Temple and Schur bounds for Mn₄ as an open chain of 4

Sites 1, 4 are Mn²⁺ (s = 5/2); sites 2, 3 are Mn³⁺ (s = 2). H = Σ J Sᵢ·Sⱼ over 3 bonds (model values, cm⁻¹):
J = 6 on 3–4
J = 5 on 1–2
J = 4 on 2–3
Bound E(S), the lowest energy of total spin S, and find the ground state's spin.

Bounds are rounded outwards (lower ones down, upper ones up), and the squared elements w and the terms of Schur's sum are rounded up. Errors and differences come from the printed numbers.

With S(…) summing spins, H is H₀ = 5 S₁·S₂ + 6 S₃·S₄ plus V = 4 S₂·S₃. If S(1,2) and S(3,4) have spins a and b, H₀ has Kambe's levels ε = 2.5 a(a+1) + 3 b(b+1) − 81.125. Also 4 S₂·S₃ ≥ −4×2×(2 + 1) = −24.

By Weyl, a sector's nth level is at least its nth ε − 24; ρ is this bound for n = 2. Its first Kambe state has ⟨H⟩ = η ≥ E, where each bond of V adds J × projection factors × the dot product of the groups it joins. V's squared elements w to other states follow from 6j symbols, and only nonzero ones are listed. Temple gives E ≥ η − Σw/(ρ − η) if η < ρ. The Schur complement gives E ≥ L if L < ρ and Σ w/(ε − 24 − L) ≤ η − L.

S = 0, 5 multiplets: (a, b) = (1/2, 1/2) at ε = −77, (3/2, 3/2) at −60.5, (5/2, 5/2) at −33, (7/2, 7/2) at 5.5, …
  η = −77 + 4×(−4/3)×(−4/3)×(−3/4) = −247/3, between −82.334 and −82.333, and ρ = −84.5.
  To (3/2, 3/2) at −60.5: w = 4²×98/9 < 174.3
  Temple fails, as η ≥ ρ.
  Schur: L = −96.67 works, as 174.3/12.17 ≤ 14.323 ≤ 14.336.

S = 1, 13 multiplets: (a, b) = (1/2, 1/2) at ε = −77, (3/2, 1/2) at −69.5, (1/2, 3/2) at −68, (3/2, 3/2) at −60.5, …
  η = −77 + 4×(−4/3)×(−4/3)×(1/4) = −677/9, between −75.2223 and −75.2222, and ρ = −93.5.
  To (3/2, 1/2) at −69.5: w = 4²×224/81 < 44.247
  To (1/2, 3/2) at −68: w = 4²×224/81 < 44.247
  To (3/2, 3/2) at −60.5: w = 4²×490/81 < 96.791
  Temple fails, as η ≥ ρ.
  Schur: L = −98.34 works, as 44.247/4.84 + 44.247/6.34 + 96.791/13.84 ≤ 9.142 + 6.9791 + 6.9936 = 23.1147 ≤ 23.1177.

S = 2, 18 multiplets: (a, b) = (3/2, 1/2) at ε = −69.5, (1/2, 3/2) at −68, (3/2, 3/2) at −60.5, (5/2, 1/2) at −57, …
  η = −69.5 + 4×(2/15)×(−4/3)×(3/4) = −2101/30, between −70.034 and −70.033, and ρ = −92.
  To (1/2, 3/2) at −68: w = 4²×49/9 < 87.12
  To (3/2, 3/2) at −60.5: w = 4²×28/225 < 1.992
  To (5/2, 1/2) at −57: w = 4²×64/25 = 40.96
  To (5/2, 3/2) at −48: w = 4²×98/25 = 62.72
  Temple fails, as η ≥ ρ.
  Schur: L = −96.21 works, as 87.12/4.21 + 1.992/11.71 + 40.96/15.21 + 62.72/24.21 ≤ 20.694 + 0.171 + 2.693 + 2.591 = 26.149 ≤ 26.176. Weyl's −93.5 is better.

S = 3, 20 multiplets: (a, b) = (3/2, 3/2) at ε = −60.5, (5/2, 1/2) at −57, (1/2, 5/2) at −53, (5/2, 3/2) at −48, …
  η = −60.5 + 4×(2/15)×(2/15)×(9/4) = −60.34, and ρ = −81.
  To (5/2, 1/2) at −57: w = 4²×28/5 = 89.6
  To (1/2, 5/2) at −53: w = 4²×28/5 = 89.6
  To (5/2, 3/2) at −48: w = 4²×64/625 = 1.6384
  To (3/2, 5/2) at −45.5: w = 4²×64/625 = 1.6384
  To (5/2, 5/2) at −33: w = 4²×1296/625 < 33.18
  Temple fails, as η ≥ ρ.
  Schur: L = −86.69 works, as 89.6/5.69 + 89.6/9.69 + 1.6384/14.69 + 1.6384/17.19 + 33.18/29.69 ≤ 15.747 + 9.247 + 0.112 + 0.096 + 1.118 = 26.32 ≤ 26.35. Weyl's −84.5 is better.

Diagonalization certifies −89.1253 ≤ E(0) ≤ −89.1252. Errors from that upper end, relative to η − E ≈ −82.333 + 89.1252 = 6.7922, with Schur and Ritz keeping the lowest Kambe states exactly:
  Weyl: ≥ −101 (175%)
  1 state: ≥ −96.67 (111%), ≤ −82.333 (100%)
  2 states: ≥ −89.47 (5.1%), ≤ −88.59 (7.9%)
  3 states: ≥ −89.1272 (0.029%), ≤ −89.115 (0.15%)
Second-order perturbation theory, −82.333 − 174.3/16.5 ≈ −92.90, is too low by 56% of η − E.

For other spins Weyl gives E(4) ≥ −72 from (5/2, 3/2), E(5) ≥ −57 from (5/2, 5/2), E(6) ≥ −39.5 from (7/2, 5/2), and no less for the rest. That leaves S = 0, 1 and 2 open. With every sector diagonalized, E(0) ≤ −89.1252 and any other spin has E ≥ −87.196, so 0 is lowest, by at least 1.9292 cm⁻¹.